Delsarte–Yudin bounds for 120 axes on ℝP⁶ with the Yukawa repulsion exp(−2r)/r

N = 120 undirected axes in ℝ⁷ act as classical particles. Two at an angle θ have the distance r = sin θ. The energy E sums exp(−2r)/r over all 7140 pairs, and E₀ is its minimum.

Bounds are rounded outwards (lower ones down, upper ones up). Gaps come from the printed bounds, and shares of the gap are rounded so that they add up.

Write exp(−2r)/r as f(t), with t = cos²θ. The zonal polynomials of ℝP⁶ are P₁ = (7t − 1)/6, P₂ = (33t² − 18t + 1)/16, P₃ = (143t³ − 143t² + 33t − 1)/32, P₄ = (4199t⁴ − 6188t³ + 2730t² − 364t + 7)/384, … By the addition theorem, each structure factor S_k = 1 + (1/60) Σ_pairs P_k(t) is a sum of squares. For h = Σ c_k P_k,
E = 7200 c₀ − 60 h(1) + Σ_pairs (f − h) + 60 Σ_(k≥1) c_k S_k,
so E₀ ≥ 7200 c₀ − 60 h(1) if h ≤ f and c₁, c₂, … ≥ 0.

Where should h touch f? The uniform moments are ⟨t^j⟩ = 1/7, 1/21, 5/231, 5/429, … If S₁ to S_m vanished, a particle's 119 partners would have Σ t^j = 120⟨t^j⟩ − 1 = 113/7, 33/7, 123/77, 57/143, … up to j = m. Rule m, the Gauss or Radau quadrature for these sums, puts w partners at each root t of a polynomial. As f's derivatives are nonnegative, its Hermite interpolant there is an h ≤ f. Each has c_k ≥ 0, and proves E₀ ≥ 60 Σ w f. The last column is the rule's own 1 + Σ w P_(m+1)(t), which no real configuration can make negative. All entries are calculated from the unrounded t and w.
m | polynomial | t (w) | f(t) | lower bound | S_(m+1)
1 | 833t − 113 | 0.136 (119) | 0.1675 | 1196.2 | −5.2
2 | t(113t − 33) | 0 (63.72), 0.292 (55.28) | 0.1353, 0.2209 | 1250.01 | −0.99
3 | 253t² − 96t + 3 | 0.034 (80.21), 0.345 (38.79) | 0.1426, 0.2449 | 1256.17 | 1.7
At m = 4, the rule has a root outside (0, 1). Rule 3 has S₅ = 1.6, S₆ = −0.091, S₇ = 1.7, S₈ = 0.80, S₉ = 1.0.

For an explicit h of degree 3, round the nodes to 0.05, 0.05, 0.35, 0.35 (doubled where h is tangent). Calculated unrounded and shown to 6 decimals, f's divided differences are
order 0: 0.146064, 0.146064, 0.247323, 0.247323
order 1: 0.226734, 0.337531, 0.497015
order 2: 0.369323, 0.531613
order 3: 0.540966
h = 0.146064 + 0.226734(t − 0.05) + 0.369323(t − 0.05)² + 0.540966(t − 0.05)²(t − 0.35)
= 0.135177 + 0.210088t + 0.125889t² + 0.540966t³
= 0.182893 + 0.384847 P₁ + 0.323324 P₂ + 0.121055 P₃.
Here f − h = (t − 0.05)²(t − 0.35)² f⁽⁴⁾(ξ)/24 ≥ 0, h(1) = 1.01212 and E₀ ≥ 1256.1.

Rule 3 violates S₆ ≥ 0. Linear programs go further, with h ≤ f proved in interval arithmetic.
degree | k > 3 held at S_k ≈ 0 | nearest shells t (w) with w ≥ 0.01, uncertified | lower bound | next S_k ≤ −0.002 (k ≤ 16) | seconds
6 | 6 | 0 (9.15), 0.04 (71.49), 0.346 (38.36) | 1256.21 | – | 0.05

The best of 440 numerical descents has, numerically, 120 inequivalent sites, with t from 0 to 0.490. Its verified energy gives 1256.21 ≤ E₀ ≤ 1257.28. Random positions average 1330.93, so the correlation energy (the amount that the upper bound saves) is 73.65. Relative to the correlation energy, the gap is 83% at degree 1, 9.9% at 2, 1.5% at 3 and 1.5% at 6.

Of the remaining gap of 1.07, Σ (f − h) supplies 48.8% (all shares are uncertified, and from unrounded values). Here the trial's pairs are assigned to the relaxed optimum's nearest shell in t:
r | partners, relaxed | partners, trial | share of gap
0.809 | 38.4 | 38.27 | 41.0%
0.980 | 71.5 | 42.6 | 7.6%
1.000 | 9.15 | 38.13 | 0.2%
The S_k supply 51.2%. Forbidding P_k at degree 6 adds the last column to the relative gap. A 0 means zero within the solvers' tolerance.
k | c_k | relaxed S_k | trial S_k | share of gap | loss
1 | 0.385 | 0 | 1.4×10⁻⁵ | under 0.1% | 344%
2 | 0.324 | 0 | 0.00080 | 1.5% | 74%
3 | 0.121 | 0 | 0.021 | 14.2% | 7.0%
4 | 0 | 1.7 | 1.9 | 0% | 0
5 | 0 | 1.5 | 0.93 | 0% | 0
6 | 0.00840 | 0 | 0.75 | 35.5% | 0.061%

No slack term can exceed the gap, so a ground state has every r ≥ 0.29 (by interval bounds on the last f − h; the trial's least is 0.714) and S₁ ≤ 1.07/(60c₁) ≤ 0.047.